Sturmian bounds for H₇⁶⁺ as a piece of the face-centred cubic lattice

Nuclei 1–7, each of charge 1, are fixed at (0,0,1), (0,1,0), (0,1,2), (0,2,1), (1,0,2), (2,0,1) and (2,1,2), in units of 1.2/√2. An electron in ℝ³, at distances r₁, …, r₇ from them, has H = −½Δ − 1/r₁ − … − 1/r₇ in atomic units. We enclose its ground energy E.

Bounds are rounded outwards (lower ones down, upper ones up), and the ratios Mv/v up for E's lower bound and down for its upper one. Gaps and percentages of −E come from the printed bounds.

The point group Cs makes the sites within {1,3}, {2,4} and {6,7} equivalent. The table gives the distances Rᵢⱼ, the potential of the other charges Zⱼ, and ⟨H⟩ (rounded up) in each nucleus's own 1s orbital. Distances, overlaps and matrices are shown rounded, but used unrounded.
site | to 1 | to 2 | to 3 | to 4 | to 5 | to 6 | to 7 | Σ Zⱼ/Rᵢⱼ | 1s energy
1 | 0 | 1.2 | 1.2 | 1.70 | 1.2 | 1.70 | 2.08 | 4.16 | −4.03
2 | 1.2 | 0 | 1.70 | 1.2 | 2.08 | 2.08 | 2.4 | 3.63 | −3.69
5 | 1.2 | 2.08 | 1.2 | 2.08 | 0 | 1.2 | 1.2 | 4.30 | −4.08
6 | 1.70 | 2.08 | 2.08 | 2.4 | 1.2 | 0 | 1.2 | 3.63 | −3.69
Site 5 gives E ≤ −4.08, and merging all 7 units of charge gives E ≥ −24.5.

In the inner product of −½Δ + k²/2, k/rᵢ = Σₙ Pᵢₙ/n, where Pᵢₙ projects on the n² Sturmians of shell n about site i (hydrogen orbitals, all with exponent k). So H ≥ −k²/2 exactly when K = Σ ZᵢPᵢₙ/n is at most k (Birman–Schwinger). Past shell N, replacing 1/n by 1/(N+1) raises K and gives a lower bound on E, while replacing it by 0 gives an upper bound. As Σₙ Pᵢₙ = 1, either leaves a finite matrix.

For N = 1, K ≤ 3.5 + ½Σ ZᵢPᵢ₁, and that sum's nonzero eigenvalues are those of Mᵢⱼ = S(Rᵢⱼ)Zⱼ, with the overlap S(R) = (1+kR)e^(−kR). For a positive v, the top one lies between the least and greatest (Mv)ᵢ/vᵢ (Collatz–Wielandt). At k = 4.1, S(1.2) = 0.043, S(1.70) = 0.0076, S(2.08) = 0.0019 and S(2.4) = 0.00058. Here are M, with its columns summed over equivalent sites, and a v:
M | 1,3 | 2,4 | 5 | 6,7 | v | Mv/v
1 | 1.043 | 0.051 | 0.043 | 0.009 | 1 | 1.147
2 | 0.051 | 1.043 | 0.002 | 0.002 | 1 | 1.099
5 | 0.086 | 0.004 | 1 | 0.086 | 1 | 1.177
6 | 0.009 | 0.002 | 0.043 | 1.043 | 1 | 1.099
So K ≤ 3.5 + 1.177/2 ≤ 4.1, and E ≥ −8.405.
For the upper bound, K ≥ Σ ZᵢPᵢ₁. At k = 2.05, S(1.2) = 0.296, S(1.70) = 0.138, S(2.08) = 0.074 and S(2.4) = 0.043. Here are M, with its columns summed over equivalent sites, and a v:
M | 1,3 | 2,4 | 5 | 6,7 | v | Mv/v
1 | 1.296 | 0.434 | 0.296 | 0.212 | 4 | 2.075
2 | 0.434 | 1.296 | 0.074 | 0.117 | 3 | 2.090
5 | 0.591 | 0.148 | 1 | 0.591 | 4 | 2.145
6 | 0.212 | 0.117 | 0.296 | 1.296 | 3 | 2.090
So K reaches 2.075 ≥ 2.05, and E ≤ −2.10125.

More shells, with k tuned, give these bounds in interval arithmetic. Only functions invariant under Cs are needed, as the ground state is positive.
N | functions | tail 7/(N+1) | lower | upper | gap/(−E) | time
1 | 4 | 7/2 | −8.28 | −2.14 | 121% | 20 ms
2 | 19 | 7/3 | −5.59 | −3.51 | 41% | 10 ms
3 | 52 | 7/4 | −5.16 | −4.51 | 13% | 20 ms
4 | 110 | 7/5 | −5.10 | −4.93 | 3.4% | 20 ms
6 | 329 | 1 | −5.069 | −5.041 | 0.55% | 90 ms
8 | 732 | 7/9 | −5.064 | −5.051 | 0.26% | 0.5 s
11 | 1804 | 7/12 | −5.0608 | −5.0558 | 0.099% | 5.0 s
From N = 6 to 11 the gap falls like N^−2.8. The upper bound passes site 5's −4.08 by N = 3. An uncertified Ritz calculation in 337 Gaussians gives −5.0589.

A cut only misprices the weight beyond it. Here, uncertified, are the N = 11 trial state's weights ⟨Pᵢₙ⟩ in percent, the Gaussians' ⟨1/rᵢ⟩ = −∂E/∂Zᵢ, and the same derivative of the N = 2 lower bound.
site | n=1 | 2 | 3 | 4 | 5 | n>5 | ⟨1/rᵢ⟩ | at N=2
1 | 22.5 | 39.4 | 29.2 | 6.7 | 1.0 | 1.2 | 1.05 | 1.31
2 | 7.4 | 22.2 | 35.0 | 24.8 | 7.2 | 3.4 | 0.744 | 1.02
5 | 25.7 | 39.4 | 25.7 | 6.8 | 1.3 | 1.1 | 1.09 | 1.41
6 | 7.7 | 23.1 | 35.4 | 24.1 | 6.8 | 2.9 | 0.756 | 1.05
So ⟨−½Δ⟩ ≈ −5.059 + 2×1.05 + 2×0.744 + 1.09 + 2×0.756 ≈ 1.1. Cutting only some sites from 8 shells to 2 drops the lower bound from −5.064 to −5.257 for {2,4} (3.8% of −E), −5.244 for {6,7} (3.6%), −5.111 for {1,3} (0.93%) and −5.086 for {5} (0.44%).

Taking one nucleus away, with the others fixed, releases its repulsion less the rise in E:
removed | N | new E | repulsion lost | net energy released
1 | 7 | [−4.162, −4.146] | [4.1596, 4.1597] | [3.244, 3.266]
2 | 7 | [−4.401, −4.386] | [3.6348, 3.6349] | [2.960, 2.981]
5 | 9 | [−4.1506, −4.1428] | [4.2955, 4.2956] | [3.377, 3.391]
6 | 7 | [−4.392, −4.377] | [3.6348, 3.6349] | [2.951, 2.972]
Losing nucleus 5 provably releases most among these.